Rydberg blockade on a 9-site fragment of the face-centred cubic lattice, at detuning Δ = 1

Among 9 atoms, the blockaded pairs are 1–5, 1–6, 2–5, 2–7, 3–6, 3–8, 4–7, 4–8, 5–6, 5–7, 5–9, 6–8, 6–9, 7–8, 7–9, 8–9. No such pair may be doubly excited. In units of half the Rabi frequency, H = −Σ σˣᵢ − Δk on the allowed configurations, where k counts excited atoms and Δ = 1. Bound the lowest energy E₀.

Bounds, including those on Hψ/ψ, ⟨k⟩ and the cliques' levels, are rounded outwards (lower ones down, upper ones up). Widths come from the printed bounds.

Keeping the blockade only inside the cliques {1}, {2,5,7}, {3,6,8}, {4}, {9} enlarges the space, which can only lower the energy. Each clique is then a superatom whose drive grows as √size, with lowest level −(1 + √(1 + 4×3))/2 > −2.303 and −(1 + √(1 + 4×1))/2 > −1.619, so E₀ ≥ −2×2.303 − 3×1.619 = −9.463.

Off-diagonal elements are ≤ 0, so E₀ ≥ min Hψ/ψ for any ψ > 0 (Barta). The N(k) configurations with k excitations leave at most F(k) atoms free to be excited. Take ψ = 1.07ᵏ. Then Hψ/ψ (last column) is lowest for an excited set that leaves the most free:
k | N | such a set | its free atoms | F | −k/1.07 − k − 1.07F ≥
0 | 1 | {} | {1…9} | 9 | −9.63
1 | 9 | {1} | {2,3,4,7,8,9} | 6 | −8.36
2 | 20 | {1,2} | {3,4,8,9} | 4 | −8.15
3 | 14 | {1,2,3} | {4,9} | 2 | −7.95
4 | 5 | {1,2,3,4} | {9} | 1 | −8.81
5 | 1 | {1,2,3,4,9} | {} | 0 | −9.68
So this ψ gives E₀ ≥ −9.68. From above, ψ = 2ᵏ weights the rows by N×4ᵏ ≈ 1, 36, 320, 896, 1280, 1024. The unrounded weights give ⟨k⟩ ≥ 3.824, so E₀ ≤ −(1 + 2/2)⟨k⟩ ≤ −7.64.

Now let ψ be any function of k. Barta gives E₀ ≥ −8.4 if every ratio r(k) = ψ(k+1)/ψ(k) has F(k)r(k) ≤ 8.4 − k − k/r(k−1). Rounding each down:
  r(0) = 8.4/9 → 0.933
  r(1) = (8.4 − 1 − 1/0.933)/6 → 1.054
  r(2) = (8.4 − 2 − 2/1.054)/4 → 1.125
  r(3) = (8.4 − 3 − 3/1.125)/2 → 1.366
  r(4) = (8.4 − 4 − 4/1.366)/1 → 1.471
and finally 8.4 − 5 − 5/1.471 ≈ 0.00095 ≥ 0. This is a tridiagonal eigenproblem with squared off-diagonals (k+1)F(k) = 9, 12, 12, 8, 5. Rayleigh's upper bound replaces F(k) by its mean (k+1)N(k+1)/N(k), giving 9, 2²×20/9 ≈ 8.89, 3²×14/20 ≈ 6.30, 4²×5/14 ≈ 5.71, 5²×1/5 ≈ 5.00.

Or each excited atom brings its own factor:
atoms | neighbours | factor | true occupation ≈
1, 2, 3, 4 | 1: {5,6} | 1.44 | 0.71
9 | 9: {5,6,7,8} | 1.44 | 0.70
5, 6, 7, 8 | 5: {1,2,6,7,9} | 0.31 | 0.002
Of the 50 configurations, none is worse than the first of these three:
  {1,2,3,4,9} excited, none free: −5 − 5/1.44 ≥ −8.473
  {6,7} excited, none free: −2 − 2/0.31 ≥ −8.452
  none excited, all free: −5×1.44 − 4×0.31 ≥ −8.440
So E₀ ≥ −8.473, against −9.68 with one factor.

Barta's and Rayleigh's bounds, each optimized separately, with parameters counted after symmetry and widths relative to the 3.11479 that driving provably gains below −5:
  ψ(k), from the two tridiagonal eigenvalues (5 parameters): [−8.3986, −7.6842], 23%
  a factor per excited atom (3 parameters): [−8.4612, −8.1133], 11%
  × a function of k (7 parameters): [−8.1507, −8.1142], 1.2%
  × a factor per free atom (9 parameters): [−8.1230, −8.1147], 0.27%
  × second-neighbour pair factors (12 parameters): [−8.11505, −8.11479], 0.0083%
  eigenvector (all 50 configurations): [−8.11480, −8.11479]

Eigenvectors also give E₀ ≥ −7.2593 at Δ = 0.75 and −9.0349 at 1.25. By concavity in Δ, the ground state's ⟨k⟩ lies between 4(8.11479 − 7.2593) = 3.42196 and 4(9.0349 − 8.11479) = 3.68044.